Ground-state bootstrap of a soft mode with three components

On the whole of ℝ³, with ħ = 1, H = ½(p_x² + p_y² + p_z²) + V and
  V = 2(x² + y² + z²) + 0.5(x² + y² + z²)² − 0.5xy.
Bound the ground energy E₀ on both sides.

Bounds, including derived ones, are rounded outwards (lower ones down, upper ones up). Widths, growth factors and percentages come from the printed numbers, and keep two significant digits.

Expanded, V = 0.5x⁴ + x²y² + x²z² + 0.5y⁴ + y²z² + 0.5z⁴ + 2x² − 0.5xy + 2y² + 2z². The ground state is invariant under z → −z, (x, y) → (−x, −y) and (x, y) → (y, x). The partial derivatives of V are
  V_x = 2x³ + 2xy² + 2xz² + 4x − 0.5y
  V_y = 2x²y + 2y³ + 2yz² − 0.5x + 4y
  V_z = 2x²z + 2y²z + 2z³ + 4z
Stationarity, ⟨[H, O]⟩ = 0, gives
  O = xp_x: ⟨p_x²⟩ = 2⟨x⁴⟩ + 2⟨x²y²⟩ + 2⟨x²z²⟩ + 4⟨x²⟩ − 0.5⟨xy⟩
  O = zp_z: ⟨p_z²⟩ = 2⟨x²z²⟩ + 2⟨y²z²⟩ + 2⟨z⁴⟩ + 4⟨z²⟩
So E₀ = ⟨ε⟩, with ε = 1.5x⁴ + 3x²y² + 3x²z² + 1.5y⁴ + 3y²z² + 1.5z⁴ + 4x² − xy + 4y² + 4z².

Every state has ⟨O†O⟩ ≥ 0, and the ground state also has ⟨O†[H, O]⟩ ≥ 0, as O cannot lower its energy. For O = ∂_x + W, with a polynomial W, these are ⟨P⟩ ≥ 0 and ⟨N⟩ ≥ 0, where
  P = xV_x + W² − W_x, N = ½V_xx − 2WV_x + 0.5|∇W|², and likewise in the other variables.

From below:
  O = ∂_x + 2.3x − 0.1y: P₁ = 2x⁴ + 2x²y² + 2x²z² + 9.29x² − 0.96xy + 0.01y² − 2.3
  O = ∂_y − 0.1x + 2.3y: P₂ = 2x²y² + 2y⁴ + 2y²z² + 0.01x² − 0.96xy + 9.29y² − 2.3
  O = ∂_z + 2.3z: P₃ = 2x²z² + 2y²z² + 2z⁴ + 9.29z² − 2.3
  ε − 0.5P₁ − 0.5P₂ − 0.5P₃ = 0.5x⁴ + x²y² + x²z² + 0.5y⁴ + y²z² + 0.5z⁴ − 0.65x² − 0.04xy − 0.65y² − 0.645z² + 3.45
This equals 3.22 + Σ vᵀGv, where the positive pivots of G's Gaussian elimination show that it is a sum of squares:
  v = (z², y², xy, x², 1), G = [0.5, 0.457, 0.041, 0.457, −0.3225; 0.457, 0.5, 0, 0.47, −0.325; 0.041, 0, 0.06, 0, −0.02; 0.457, 0.47, 0, 0.5, −0.325; −0.3225, −0.325, −0.02, −0.325, 0.23], pivots ≈ 0.50, 0.082, 0.040, 0.044, 0.0054
  v = (yz, xz), G = [0.086, −0.041; −0.041, 0.086], pivots ≈ 0.086, 0.066
Hence E₀ ≥ 3.22.

From above:
  O = ∂_x + 2.5x: N₄ = −10x⁴ − 10x²y² − 10x²z² − 17x² + 2.5xy + y² + z² + 5.125
  O = ∂_y + 2.5y: N₅ = −10x²y² − 10y⁴ − 10y²z² + x² + 2.5xy − 17y² + z² + 5.125
  O = ∂_z + 2.5z: N₆ = −10x²z² − 10y²z² − 10z⁴ + x² + y² − 17z² + 5.125
  −ε − 0.21N₄ − 0.21N₅ − 0.21N₆ = 0.6x⁴ + 1.2x²y² + 1.2x²z² + 0.6y⁴ + 1.2y²z² + 0.6z⁴ − 0.85x² − 0.05xy − 0.85y² − 0.85z² − 3.22875
This equals −3.554 + 0.08y²z² + vᵀGv:
  v = (y², xy, x² + z², 1), G = [0.6, 0, 0.56, −0.425; 0, 0.08, 0, −0.025; 0.56, 0, 0.6, −0.425; −0.425, −0.025, −0.425, 0.32525], pivots ≈ 0.60, 0.080, 0.077, 0.0060
Hence E₀ ≤ 3.554.

Give weight 1 to x, y and z and weight 2 to each momentum. Both conditions, for all O up to a total weight, and stationarity, for products of two such O, form a semidefinite program in the moments. Its least and greatest ⟨H⟩ bound E₀, and its duals are checked exactly. The width between the bounds is relative to the zero-point energy, E₀ − min V ≈ 3.37.

constraints | free moments | lower | upper | width | seconds
⟨V⟩ with position moments only | 9 | −0.0001 | none | — | 0.04
weight 2, without ⟨O†[H, O]⟩ ≥ 0 | 9 | 3.23 | none | — | 0.05
weight 2 (13 operators) | 9 | 3.23 | 3.53 | 0.089 | 0.06
weight 3 (32 operators) | 22 | 3.36754 | 3.3740 | 0.0019 | 0.1
weight 4 (71 operators) | 43 | 3.36776111 | 3.3677679 | 2.0×10⁻⁶ | 0.5
weight 5 (140 operators) | 81 | 3.36776116 | 3.36776117 | 3.0×10⁻⁹ | 2

Trial states give E₀ ≤ 3.3716 (Hartree product) and E₀ ≤ 3.36776117 (24 oscillator states a variable). The bootstrap's upper bound passes the first at weight 4.

With constraints left out at weight 3, each bound's distance from the opposite end of the best interval, [3.36776116, 3.36776117], grows by the factor in brackets:

restriction | lower | upper
momenta appear in no product | 3.3660 (×8.0) | 3.53 (×26)
no O above weight 2 mixes variables | 3.3628 (×22) | 3.383 (×2.4)
no O above weight 2 mixes three variables | 3.36754 (×1.0) | 3.3741 (×1.0)
⟨O†[H, O]⟩ ≥ 0 only to weight 2, stationarity kept | 3.23 (×620) | 3.53 (×26)
no O of weight 3 acts on x or y | 3.280 (×400) | 3.49 (×20)

The same constraints bound other means. The further columns are uncertified.

mean of | certified at weight 3 | a loose optimum at weight 2, without ⟨O†[H, O]⟩ ≥ 0 | Hartree product state
x² | [0.20418, 0.20508] | 0.22 | 0.20
z² | [0.2036, 0.2047] | 0.22 | 0.20
xy | [0.00796, 0.00862] | 0.010 | 0 within 10⁻⁴
y²z² | [0.0403, 0.0417] | 0.029 | 0.042
x⁴ | [0.1221, 0.1247] | 0.087 | 0.12
p_x² | [1.2240, 1.2278] | 1.15 | 1.23

The covariance of x and y is in [0.00796, 0.00862], so they are correlated. O = x + y − 0.04x³ − 0.05x²y − 0.05xy² − 0.03xz² − 0.04y³ − 0.03yz² has zero mean, ⟨O[H, O]⟩ ≤ 0.9207 and ⟨O²⟩ ≥ 0.3901, so E₁ − E₀ ≤ 2.361 (diagonalization gives 2.344). A Gaussian with variances 0.2, 0.2 and 0.2 gives E₀ ≤ 3.37500, above the best upper bound by 0.21% of the zero-point energy.